A moment bootstrap for the Hubbard model on the sawtooth chain at n = 7/4

Spin-½ electrons move on an infinite one-dimensional lattice with sites A and B in each cell. Each cell's bonds, with the far end's cell offset in brackets, are of two types:
  α (base): A–A(1)
  β (teeth): A–B, B–A(1)
Coordination numbers are 4 for A, and 2 for B.

  H = −Σ_bonds t T_ij + Σ_sites U d_i,

with T_ij = Σ_σ (c†_iσ c_jσ + h.c.), n_i = n_i↑ + n_i↓ and d_i = n_i↑ n_i↓. Here t = 1 and U = 4. There are n = 7/4 electrons per site, or 7/2 per cell, and e is the ground-state energy per site. Which families of operators raise the lower bound on e most?

Bounds on e are rounded outwards (lower ones down, upper ones up), and a tiny safety margin can shift even round values. Gaps and percentages come from the rounded bounds.

For any operators O_a, the matrix ⟨O_a† O_b⟩ is positive semidefinite. The expectation values (moments) of a ground state averaged over the symmetries of H obey this. So the least energy of all symmetric moments that do, and that have the given density, is a lower bound, which a sum of squares certifies. Sites are named by position, so B1 is site B of cell 1. The equations of motion
  [c↑(A1), H] = −[c↑(A0) + c↑(B0) + c↑(B1) + c↑(A2)] + 4 n↓(A1) c↑(A1),
  [c↑(B0), H] = −[c↑(A0) + c↑(A1)] + 4 n↓(B0) c↑(B0)
suggest which O to try.

Positive density matrices on single bonds, kept throughout, give e ≥ 2.19098. At that optimum the amplitudes g = ⟨c†_i↑ c_j↑⟩ around site A have Σg² = 2 × 0.1809² + 2 × 0.1118² ≈ 0.090, within Pauli's limit ⟨n↑⟩(1 − ⟨n↑⟩) = 0.819 × 0.181 ≈ 0.148. Operators are taken from windows: those of radius 0 to 3, counted in bonds, around the site A0 hold 1, 5, 9 and 13 sites. Taking as O every c_i and c†_i in the largest window gives 2.51757. That optimum has Σg² = 2 × 0.222² + 2 × 0.009² ≈ 0.099. The site is empty, spin up, spin down or doubly occupied with probabilities 0, 0.240, 0.240 and 0.520, for which Cauchy–Schwarz allows 0.240(√0 + √0.520)² ≈ 0.125. Adding b_iσ = (2n_i,−σ − 1)c_iσ gives 2.52989. With windows of radius 0, 1, 2 and 3 this bound is 2.19098, 2.49999, 2.52665 and 2.52989.

Upper bounds come from trial states. Uncorrelated sites, filled at random so as to minimize just the on-site terms, have energy 3. A Hartree–Fock state (local spins up to 0.20, a net spin of 0.12 per site) gives e ≤ 2.56563. Matrix-product states of bond dimension 16, 40 and 100 give e ≤ 2.56565, 2.56561 and 2.56560, the last with Sᶻ = 1/4 per cell. A gap is the distance from a lower bound to 2.56560, relative to the energy 3 − 2.56560 = 0.43440 gained over the uncorrelated sites.

Each round now tries every remaining family and keeps the best. One-site operators fill the window of radius 2, and the others that of radius 1, which has 6 bonds. Here a pair i, j is a bond; a triple i, j, k is any three connected sites; l is two bonds from i; ñ_i = n_i − 1; S is the spin. Adjoints and all spin components are included. The 3-site ρ is the density matrix of the sites A0 B0 A1, B0 A1 B1, A0 A1 B1 and A0 A1 A2. A ground state also has ⟨[H, O]⟩ = 0, which is tried for number-conserving O of low degree whose equation needs no new moments. Each entry is the rise of the rounded lower bound, in percent of the distance 0.03571 from 2.52989 to the upper bound, and 0 stands for anything under 0.05.
family | new moments at first | round 1 | round 2 | round 3 | round 4 | round 5 | round 6
{n_i, n_i², S_i, c†_i c_j} | 104 | 29.9 | 4.1 | 3.0 | 0.3 | 0.4 | 0.2
{c_i c_i, c_i c_j} | 39 | 0 | 0 | 0 | 0 | 0 | 0
ñ_i c_j | 103 | 23.4 | 1.7 | 1.7 | 0.8 | 0.9 | 0.7
S_i c_j | 115 | 41.8 | kept | kept | kept | kept | kept
c†_i c_j c_j | 105 | 0.7 | 6.5 | 1.1 | 0.7 | 0.9 | 0.3
S_i S_j | 17 | 0 | 0 | 0 | 0 | 0 | 0
ñ_i ñ_j | 11 | 0 | 0 | 0 | 0 | 0 | 0
S_i b_j | 115 | 36.2 | 4.2 | 3.2 | 2.0 | 2.0 | kept
c_i c_j c_k | 86 | 0 | 0 | 0 | 0 | 0 | 0
S_i c_l | 107 | 7.0 | 4.8 | 5.9 | kept | kept | kept
3-site ρ | 210 | 40.3 | 9.1 | kept | kept | kept | kept
⟨[H, O]⟩ = 0 | 0 | 1.0 | 2.6 | 2.7 | 2.0 | kept | kept
Once S_i c_j is in, the gain from c†_i c_j c_j grows from 0.7% to 6.5%. Once S_i c_j is in, the gain from ⟨[H, O]⟩ = 0 grows from 1.0% to 2.6%. Most of what S_i b_j offered in round 1 is also supplied by S_i c_j. Most of what 3-site ρ offered in round 1 is also supplied by S_i c_j.

In the ladder each row adds to those above it. The last columns are some uncertified means at one optimum. Sums and limits use their unrounded values.
added | moments | largest matrix | seconds for this solve alone | lower bound | gap | d_i on A | d_i on B | T_ij on α | T_ij on β | S_i·S_j on α | Σg² | its Cauchy–Schwarz limit
bonds only | 22 | 4 | <0.1 | 2.19098 | 86% | 0.638 | 0.862 | 0.724 | 0.447 | 0.000 | 0.090 | 0.115
c_i | 37 | 13 | <0.1 | 2.51757 | 11% | 0.520 | 0.980 | 0.890 | 0.038 | −0.006 | 0.099 | 0.125
b_i | 72 | 26 | <0.1 | 2.52989 | 8.2% | 0.540 | 0.961 | 0.807 | 0.067 | −0.044 | 0.082 | 0.129
S_i c_j | 187 | 38 | 0.1 | 2.54481 | 4.8% | 0.562 | 0.940 | 0.721 | 0.098 | −0.014 | 0.066 | 0.136
3-site ρ | 360 | 38 | 0.3 | 2.54805 | 4.0% | 0.563 | 0.938 | 0.712 | 0.099 | −0.005 | 0.065 | 0.136
S_i c_l | 450 | 46 | 0.5 | 2.55015 | 3.6% | 0.563 | 0.939 | 0.707 | 0.101 | −0.011 | 0.064 | 0.137
⟨[H, O]⟩ = 0 | 450 | 46 | 0.4 | 2.55087 | 3.4% | 0.557 | 0.945 | 0.709 | 0.099 | −0.006 | 0.064 | 0.137
S_i b_j | 582 | 58 | 0.7 | 2.55157 | 3.2% | 0.560 | 0.941 | 0.696 | 0.104 | −0.001 | 0.062 | 0.136
ñ_i c_j | 699 | 70 | 0.9 | 2.55181 | 3.2% | 0.560 | 0.942 | 0.699 | 0.102 | −0.001 | 0.062 | 0.137
all the others at once | 975 | 82 | 2 | 2.55214 | 3.1% | 0.560 | 0.942 | 0.699 | 0.102 | −0.002 | 0.062 | 0.137

From the bound 2.55181 after round 6, leaving out b_i costs 0.00503; c_i costs 0.00268; 3-site ρ costs 0.00262; S_i c_j costs 0.00203; S_i c_l costs 0.00134; ⟨[H, O]⟩ = 0 costs 0.00074; S_i b_j costs 0.00063; ñ_i c_j costs 0.00024.

The gap 0.01346 of the best bound splits among the terms of H by the difference of their uncertified means:
term | coefficient per site | mean in the bound | in the best trial state | part of the gap
d_i on A | 2 | 0.56027 | 0.59695 | 0.0734
d_i on B | 2 | 0.94177 | 0.90305 | −0.0774
T_ij on α bonds | −0.5 | 0.69918 | 0.56273 | 0.0682
T_ij on β bonds | −1 | 0.10235 | 0.15303 | −0.0507

Result: 2.55214 ≤ e ≤ 2.56560, a gap of 3.1%.